Contact forces on a line: energy bounds for AAB, AAAB, AAAAB and AAAAAB with masses 4 : 1

Particles on a continuous line, at zero total momentum, have H = Σpᵢ²/2mᵢ − Σgᵢⱼ δ(xᵢ − xⱼ), with ħ = 1, masses m_A = 4 and m_B = 1, and couplings g_AA = 0 and g_AB = 1. Like particles are bosons. Bound the bottom E of the spectrum of AAB, AAAB, AAAAB and AAAAAB, and test its stability.

Bounds given as decimals are rounded outwards (lower ones down, upper ones up), and decimal values of ε down. Percentages come from the printed numbers.

Pairs. If the kinetic energy is shared out as Σaᵢⱼpᵢⱼ², with pᵢⱼ conjugate to xᵢ − xⱼ, each attractive pair contributes at least −g²/4a. With μ the reduced mass, the naive a = 1/[2μ(N − 1)], for N particles, drops the pairs' overall motion, and Hall and Post's a = (mᵢ + mⱼ)/(2μΣm) does not. Their optimized version also mixes spectators' momenta into each pᵢⱼ (particles are numbered alphabetically). Percentages are gaps to the best upper bound, relative to its size.
For AAB, the attractive pairs AB get a = 5/16 and E ≥ 2 × (−4/5) = −8/5 (74%), or a = 25/72 and E ≥ 2 × (−18/25) = −36/25 (57%). With p₁₃ = (p₁ − p₃)/2 + (1/1202)p₂, the shares can be a = 0.49944, rounded down, and E ≥ −1.0012 (8.8%).
For AAAB, the attractive pairs AB get a = 5/24 and E ≥ 3 × (−6/5) = −18/5 (141%), or a = 25/104 and E ≥ 3 × (−26/25) = −78/25 (109%). With p₁₄ = (p₁ − p₄)/2 − (2/57)(p₂ + p₃), the shares can be a = 0.43633, rounded down, and E ≥ −1.719 (15%).
For AAAAB, the attractive pairs AB get a = 5/32 and E ≥ 4 × (−8/5) = −32/5 (200%), or a = 25/136 and E ≥ 4 × (−34/25) = −136/25 (155%). With p₁₅ = (p₁ − p₅)/2 − (4/65)(p₂ + p₃ + p₄), the shares can be a = 0.39638, rounded down, and E ≥ −2.523 (18%).
For AAAAAB, the attractive pairs AB get a = 1/8 and E ≥ 5 × (−2) = −10 (257%), or a = 25/168 and E ≥ 5 × (−42/25) = −42/5 (200%). With p₁₆ = (p₁ − p₆)/2 − (9/109)(p₂ + p₃ + p₄ + p₅), the shares can be a = 0.3682, rounded down, and E ≥ −3.395 (21%).

Orderings. Cut space into the orderings of the particles, and split each contact's g into shares y and y′ for the two orderings that meet there. In one ordering, give the particles numbers u that step up by y from left to right. Completing the squares |∂ᵢΨ + 2mᵢuᵢΨ|², with Σmu shifted to 0, absorbs those shares and leaves the energy ε = −2[Σmu² − (Σmu)²/Σm], so E ≥ min ε. One choice is y = g/2. Another is Barta's, 2mᵢuᵢ = −∂ᵢ ln ψ for ψ = exp(−Σκᵢⱼ|xᵢ − xⱼ|) with κ = μg, and then ε is ψ's local energy. Mirror images are counted together.
For AAB, κ = 0 (AA) and 4/5 (AB).
ordering | ε for y = g/2 | 2mu from ψ | its ε
AAB | −4/9 | −4/5, −4/5, 8/5 | −36/25
ABA | −4 | −4/5, 0, 4/5 | −4/25
Halving is limited by ABA, where u = (0, 1/2, 1) and E ≥ −2[17/4 − (9/2)²/9] = −4 (335%). Barta's choice is limited by AAB, and gives E ≥ −36/25 (57%).
For AAAB, κ = 0 (AA) and 4/5 (AB).
ordering | ε for y = g/2 | 2mu from ψ | its ε
AAAB | −6/13 | −4/5, −4/5, −4/5, 12/5 | −78/25
AABA | −70/13 | −4/5, −4/5, 4/5, 4/5 | −14/25
Halving is limited by AABA, where u = (0, 0, 1/2, 1) and E ≥ −2[17/4 − (9/2)²/13] = −70/13 (260%). Barta's choice is limited by AAAB, and gives E ≥ −78/25 (109%).
For AAAAB, κ = 0 (AA) and 4/5 (AB).
ordering | ε for y = g/2 | 2mu from ψ | its ε
AAAAB | −8/17 | −4/5, −4/5, −4/5, −4/5, 16/5 | −136/25
AAABA | −104/17 | −4/5, −4/5, −4/5, 8/5, 4/5 | −8/5
AABAA | −8 | −4/5, −4/5, 0, 4/5, 4/5 | −8/25
Halving is limited by AABAA, where u = (0, 0, 1/2, 1, 1) and E ≥ −2[33/4 − (17/2)²/17] = −8 (275%). Barta's choice is limited by AAAAB, and gives E ≥ −136/25 (155%).
For AAAAAB, κ = 0 (AA) and 4/5 (AB).
ordering | ε for y = g/2 | 2mu from ψ | its ε
AAAAAB | −10/21 | −4/5, −4/5, −4/5, −4/5, −4/5, 4 | −42/5
AAAABA | −46/7 | −4/5, −4/5, −4/5, −4/5, 12/5, 4/5 | −82/25
AAABAA | −202/21 | −4/5, −4/5, −4/5, 4/5, 4/5, 4/5 | −18/25
Halving is limited by AAABAA, where u = (0, 0, 0, 1/2, 1, 1) and E ≥ −2[33/4 − (17/2)²/21] = −202/21 (243%). Barta's choice is limited by AAAAAB, and gives E ≥ −42/5 (200%).

Best shares. Maximizing min ε, with y + y′ ≥ g at each contact, is a convex problem, whose solution is rounded here. The last column compares its multipliers with the orderings' probabilities in the best one-term trial state, each rounded so that they add up to 1. For AAB:
ordering | y | ε | probability
AAB | 0, 0.75 | −1.0000 | 0.750 / 0.632
ABA | 0.25, 0.25 | −1.0000 | 0.250 / 0.368
So E ≥ −1.0000 (8.7%, 0.05 s).
For AAAB:
ordering | y | ε | probability
AAAB | 0, 0, 0.96 | −1.702 | 0.599 / 0.429
AABA | 0, 0.5, 0.04 | −1.745 | 0.401 / 0.571
So E ≥ −1.745, and with six decimals in y, E ≥ −1.719 (15%, 0.01 s).
For AAAAB:
ordering | y | ε | probability
AAAAB | 0, 0, 0, 1.16 | −2.533 | 0.492 / 0.316
AAABA | 0, 0, 0.72, −0.16 | −2.515 | 0.346 / 0.445
AABAA | 0, 0.28, 0.28, 0 | −2.509 | 0.162 / 0.239
So E ≥ −2.533, and with six decimals in y, E ≥ −2.523 (18%, 0.02 s).
For AAAAAB:
ordering | y | ε | probability
AAAAAB | 0, 0, 0, 0, 1.33 | −3.370 | 0.413 / 0.233
AAAABA | 0, 0, 0, 0.92, −0.33 | −3.453 | 0.306 / 0.356
AAABAA | 0, 0, 0.5, 0.08, 0 | −3.367 | 0.281 / 0.411
So E ≥ −3.453, and with six decimals in y, E ≥ −3.394 (21%, 0.02 s).

Upper bounds. The state exp(−Σ c × gap between neighbours) is continuous if each rate c depends only on the two groups that the gap separates, and an ordering then has weight Π1/c, as does its mirror image.
For AAB, ψ has c = 4/5 (A|AB) and 8/5 (B|AA), and the weighted mean of its ε gives E ≤ −4/5. Rates (1.2, 1.4) give −0.9000, and a sum of six such terms gives −0.9199 (0.1 s).
For AAAB, ψ has c = 4/5 (A|AAB), 12/5 (B|AAA) and 8/5 (AA|AB), and the weighted mean of its ε gives E ≤ −6/5. Rates (1.5, 2, 2.2) give −1.468, and a sum of six such terms gives −1.496 (1.2 s).
For AAAAB, ψ has c = 4/5 (A|AAAB), 16/5 (B|AAAA), 8/5 (AA|AAB) and 12/5 (AB|AAA), and the weighted mean of its ε gives E ≤ −8/5. Rates (1.7, 2.4, 2.8, 3) give −2.089, and a sum of six such terms gives −2.135 (1.9 s).
For AAAAAB, ψ has c = 4/5 (A|AAAAB), 4 (B|AAAAA), 8/5 (AA|AAAB), 16/5 (AB|AAAA) and 12/5 (AAA|AAB), and the weighted mean of its ε gives E ≤ −2. Rates (1.9, 2.9, 3.2, 3.7, 3.8) give −2.756, and a sum of six such terms gives −2.803 (3.7 s).

Result. The same method bounds the fragments, whose energies are the break-up thresholds. For AAB, −1.0000 ≤ E ≤ −0.9199. The thresholds obey E(AB) ≥ −2/5 and E(AA) ≥ 0, so AAB is stable by at least 0.51. For AAAB, −1.719 ≤ E ≤ −1.496. The thresholds obey E(AAB) ≥ −1.000, E(AB) + E(AA) ≥ −0.400 and E(AAA) ≥ 0, so AAAB is stable by at least 0.49. For AAAAB, −2.523 ≤ E ≤ −2.135. The thresholds obey E(AAAB) ≥ −1.719, E(AAB) + E(AA) ≥ −1.000, E(AAA) + E(AB) ≥ −0.400 and E(AAAA) ≥ 0, so AAAAB is stable by at least 0.41. For AAAAAB, −3.394 ≤ E ≤ −2.803. The thresholds obey E(AAAAB) ≥ −2.523, E(AAAB) + E(AA) ≥ −1.719, E(AAB) + E(AAA) ≥ −1.000 and E(AAAA) + E(AB) ≥ −0.400, and the rest are no lower than the last, so AAAAAB is stable by at least 0.28.